Nucleation of superconductivity in a film in a uniform magnetic field

The linearized Ginzburg–Landau operator H = −∂²/∂x² + (−i∂/∂y − A(x))² acts in the continuum strip, with ∂ψ/∂x = 0.25ψ at x = 0 and ∂ψ/∂x = −0.25ψ at x = 3. The field B = A′ is 1 for 0 < x < 3, and A(0) = 0. Enclose E, the bottom of the spectrum.

Bounds are rounded outwards (lower ones down, upper ones up), and the least values of G and the parabolas' minima are rounded down. Gaps come from the printed numbers.

Here A = x. For ψ = e^(iky)f(x), the potential for f is (A − k)², with lowest level E(k).

From above, take f = 4 + 3x − x² on 0 < x < 3.
x | ∫f² | ∫f′² | ∫Af² | ∫A²f²
0 to 3 | 921/10 | 9 | 2763/20 | 9171/35
The best k is ⟨A⟩ ≈ 1.5000, with energy 0.0977 + 2.8450 − 2.2500 + 0.0869 (the last from the boundary), so E ≤ 0.780.

At k = 1, for any continuous F, expanding ∫(f′ + Ff)² ≥ 0 bounds E(k) by the least of G = F′ − F² + (A − 1)².
x | F | G | least
0 to 0.25 | −0.25 + 0.12x | 1.0575 − 1.94x + 0.9856x² | 0.634
0.25 to 0.5 | −0.31 + 0.36x | 1.2639 − 1.7768x + 0.8704x² | 0.593
0.5 to 0.75 | −0.41 + 0.56x | 1.3919 − 1.5408x + 0.6864x² | 0.622
0.75 to 1 | −0.47 + 0.64x | 1.4191 − 1.3984x + 0.5904x² | 0.611
1 to 1.25 | −0.47 + 0.64x | 1.4191 − 1.3984x + 0.5904x² | 0.591
1.25 to 1.5 | −0.47 + 0.64x | 1.4191 − 1.3984x + 0.5904x² | 0.593
1.5 to 1.75 | −0.41 + 0.6x | 1.4319 − 1.508x + 0.64x² | 0.609
1.75 to 2 | −0.13 + 0.44x | 1.4231 − 1.8856x + 0.8064x² | 0.592
2 to 2.25 | 0.43 + 0.16x | 0.9751 − 2.1376x + 0.9744x² | 0.597
2.25 to 2.5 | 1.51 − 0.32x | −1.6001 − 1.0336x + 0.8976x² | 0.618
2.5 to 2.75 | 3.51 − 1.12x | −12.4401 + 5.8624x − 0.2544x² | 0.625
2.75 to 3 | 6.7 − 2.28x | −46.17 + 28.552x − 4.1984x² | 0.597
The boundary terms have the right sign, as F(0) = −0.25 ≥ −0.25 and F(3) = −0.14 ≤ 0.25, so E(1) ≥ 0.591, against an uncertified estimate of 0.729.

A ranges from 0 to 3, and beyond those k the potential only rises. In between, E(k) − k² is a minimum of functions linear in k, so it's concave and lies above its chords. Fine step potentials bound E(k) at each node:
k | E(k) ≥ | parabola below E back to the last node (rounded) | its minimum
0 | 1.255 | – | –
0.7 | 0.760 | k² − 1.4071k + 1.2550 | 0.760 at 0.7
0.9 | 0.731 | k² − 1.7450k + 1.4915 | 0.730 at 0.87
0.98 | 0.728 | k² − 1.9175k + 1.6468 | 0.727 at 0.959
1.04 | 0.729 | k² − 2.0033k + 1.7309 | 0.727 at 1.002
1.2 | 0.736 | k² − 2.1963k + 1.9315 | 0.725 at 1.10
1.33 | 0.744 | k² − 2.4685k + 2.2582 | 0.734 at 1.23
1.5 | 0.749 | k² − 2.8006k + 2.6999 | 0.739 at 1.40
1.67 | 0.744 | k² − 3.1994k + 3.2981 | 0.739 at 1.60
1.8 | 0.736 | k² − 3.5315k + 3.8528 | 0.734 at 1.77
1.96 | 0.729 | k² − 3.8038k + 4.3428 | 0.725 at 1.90
2.02 | 0.728 | k² − 3.9967k + 4.7209 | 0.727 at 1.998
2.1 | 0.731 | k² − 4.0825k + 4.8943 | 0.727 at 2.041
2.3 | 0.760 | k² − 4.2550k + 5.2565 | 0.730 at 2.13
3 | 1.255 | k² − 4.5929k + 6.0336 | 0.760 at 2.3
The weakest stretch, 1.04 to 1.2, gives E ≥ 0.725.

Finite elements at k = 0.994 give E ≤ 0.728590. Adding nodes where the bound is weakest, with each E(k) bounded to five places:
nodes | weakest k | lower | gap/max abs(B) | seconds
2 | 1.50 | −1.0 | 1.7 | 0.06
4 | 2.08 | 0.41 | 0.32 | 0.1
7 | 0.74 | 0.705 | 0.024 | 0.2
11 | 1.33 | 0.7203 | 0.0083 | 0.3
16 | 1.90 | 0.7259 | 0.0027 | 0.4
22 | 2.01 | 0.72835 | 2.4e-4 | 0.5
23 | 0.99 | 0.728489 | 1.0e-4 | 0.5
With 23 nodes, the parabolas stay above the unrounded upper bound outside [0.96, 1.04] and [1.96, 2.04], so any minimizing k lies there.

At k = 0.994, ⟨x⟩ ≈ 0.99, ⟨(A − k)²⟩ ≈ 0.401 and E″ ≈ 0.55 (uncertified). The commutator bound H ≥ B ≥ 1 is false here, as it omits a boundary term.